Partition function of an Ising spin glass on a random cubic graph

Spins σ = ±1 on sites a to l have H = −ΣJσσ′ over 18 bonds.
J = 1: ag
J = −1: ak, bh, cd, fj, hl
J = 2: af, be, cg, ch, di, ik
J = −2: bi, df, ek, el, gj, jl
Bound ln Z at kT = 3.

Bounds are rounded outwards (lower ones down, upper ones up), and the gaps between them come from the printed numbers.

As a trial state, keep only the tree af, be, cg, ch, df, di, ek, el, gj, ik, jl. Correlations multiply along it, with t₁ = tanh(1/3) = 0.3215 and t₂ = tanh(2/3) = 0.5828, so the other bonds' J⟨σσ⟩ are: ag via fdikelj, −t₂⁸; ak via fdi, t₂⁴; bh via eljgc, t₂⁶; bi via ek, 2t₂³; cd via gjleki, −t₂⁷; fj via dikel, −t₂⁶; hl via cgj, −t₂⁴. Gibbs–Bogoliubov adds (2t₂³ − t₂⁷ − t₂⁸)/T to 12 ln 2 + 11 ln cosh(2/3), so ln Z ≥ 10.719. Retuning the tree's correlations gives 10.811, with ik moving most, to 0.81.

If a random tree contains each bond with probability ρ, then H is the mean of tree models with couplings J/ρ, and convexity bounds ln Z from above. With the two trees
af, ag, bh, cg, ch, df, ek, el, hl, ik, jl
af, ak, be, bi, cd, ch, df, di, fj, gj, jl
equally likely, ln Z ≤ 12 ln 2 + 7 ln cosh(2/3) + 4 ln cosh(4/3) ≤ 12.600. Weighting all spanning trees by Π|J| makes ρ = |J| times the effective resistance: it runs from about 0.47 on hl to about 0.72 on ch. The unrounded values give 12.402.

Any n sites can hold Σρ ≤ n − 1, and within that limit the best ρ evens out |J|/ρ. The densest part is the whole graph, with Σ|J| = 30 for eleven tree bonds. So ln Z ≤ 12 ln 2 + 11 ln cosh(10/11) ≤ 12.348, whatever the signs.

Splitting Z by the relative signs of some spins merges them into one, which feels the sum of their fields. Each line bounds one branch's ln Z with its own best ρ, after any constant ΣJσσ′/T among the merged spins.
b = l: field −2h − 2i − 2j; 11 ln 2 + 9 ln cosh(8/9) + ln cosh(2/3) ≤ 11.000
b = −l: field 4e − 2i + 2j; 11 ln 2 + ln cosh(4/3) + 2 ln cosh(1) + 6 ln cosh(8/9) + ln cosh(2/3) ≤ 11.519
b = l = k: field −a − 2e − 2h − 2j; 10 ln 2 + 7 ln cosh(6/7) + 2 ln cosh(2/3) ≤ 9.654
b = l = −k: field a + 2e − 2h − 4i − 2j; 10 ln 2 + ln cosh(4/3) + 7 ln cosh(20/21) + ln cosh(2/3) ≤ 10.633
b = −l = k: field −a + 2e + 2j; 10 ln 2 + 6 ln cosh(7/9) + 3 ln cosh(2/3) ≤ 9.211
b = −l = −k: field a + 6e − 4i + 2j; 10 ln 2 + ln cosh(2) + ln cosh(4/3) + 6 ln cosh(8/9) + ln cosh(2/3) ≤ 11.283
b = l = k = g: field 2c − 2e − 2h − 4j; 9 ln 2 + ln cosh(4/3) + 2 ln cosh(1) + 5 ln cosh(2/3) ≤ 8.851
b = l = k = −g: field −2a − 2c − 2e − 2h; 9 ln 2 + 2 ln cosh(1) + 3 ln cosh(7/9) + 2 ln cosh(2/3) + ln cosh(1/3) ≤ 8.404
b = l = −k = g: field 2a + 2c + 2e − 2h − 4i − 4j; 9 ln 2 + 2 ln cosh(4/3) + 5 ln cosh(16/15) + ln cosh(2/3) ≤ 10.288
b = l = −k = −g: field −2c + 2e − 2h − 4i; 9 ln 2 + ln cosh(4/3) + 3 ln cosh(1) + 3 ln cosh(2/3) + ln cosh(1/3) ≤ 8.925
b = −l = k = g: field 2c + 2e; 9 ln 2 + 6 ln cosh(2/3) + 2 ln cosh(1/3) ≤ 7.593
b = −l = k = −g: field −2a − 2c + 2e + 4j; 9 ln 2 + ln cosh(4/3) + 4 ln cosh(5/6) + 3 ln cosh(2/3) ≤ 8.821
b = −l = −k = g: field 2a + 2c + 6e − 4i; 9 ln 2 + ln cosh(2) + ln cosh(4/3) + 4 ln cosh(11/12) + ln cosh(2/3) + ln cosh(1/3) ≤ 10.021
b = −l = −k = −g: field −2c + 6e − 4i + 4j; 9 ln 2 + ln cosh(2) + 2 ln cosh(4/3) + 3 ln cosh(8/9) + 2 ln cosh(2/3) ≤ 10.449
The table sums Z over these branches and those of further splits, giving each its own retuned tree for the lower bound. The spins are picked greedily for the upper bound, in an untimed search. Gaps are relative to ln Z − 12 ln 2, which by enumeration is 2.897.
spins merged | ln Z ≥ | ln Z ≤ | gap | time
bl | 10.893 | 11.986 | 38% | 0.1 s
blk | 10.973 | 11.895 | 32% | 0.2 s
blkg | 11.100 | 11.645 | 19% | 0.3 s
blkgh | 11.146 | 11.459 | 11% | 0.4 s
blkghd | 11.186 | 11.393 | 7.1% | 0.7 s
blkghdf | 11.214 | 11.215 | 0.035% | 0.2 s

Of three rings of 4 bonds, belh is frustrated; of five rings of 5 bonds, bhcdi and cgjlh are frustrated. Enumeration gives the levels −24 (×2), −22 (×10), −20 (×10), −18 (×24), … and ln Z = 11.215. Bethe's choice ρ = 1 gives 11.135, which the bounds already show to be too low. At other temperatures, without branching, ln Z is bounded as follows.
T | tree ≥ | exact | reweighted ≤
12 | 8.47 | 8.51 | 8.60
6 | 8.93 | 9.07 | 9.42
3/2 | 17.44 | 17.81 | 20.98
3/4 | 32.88 | 33.01 | 40.71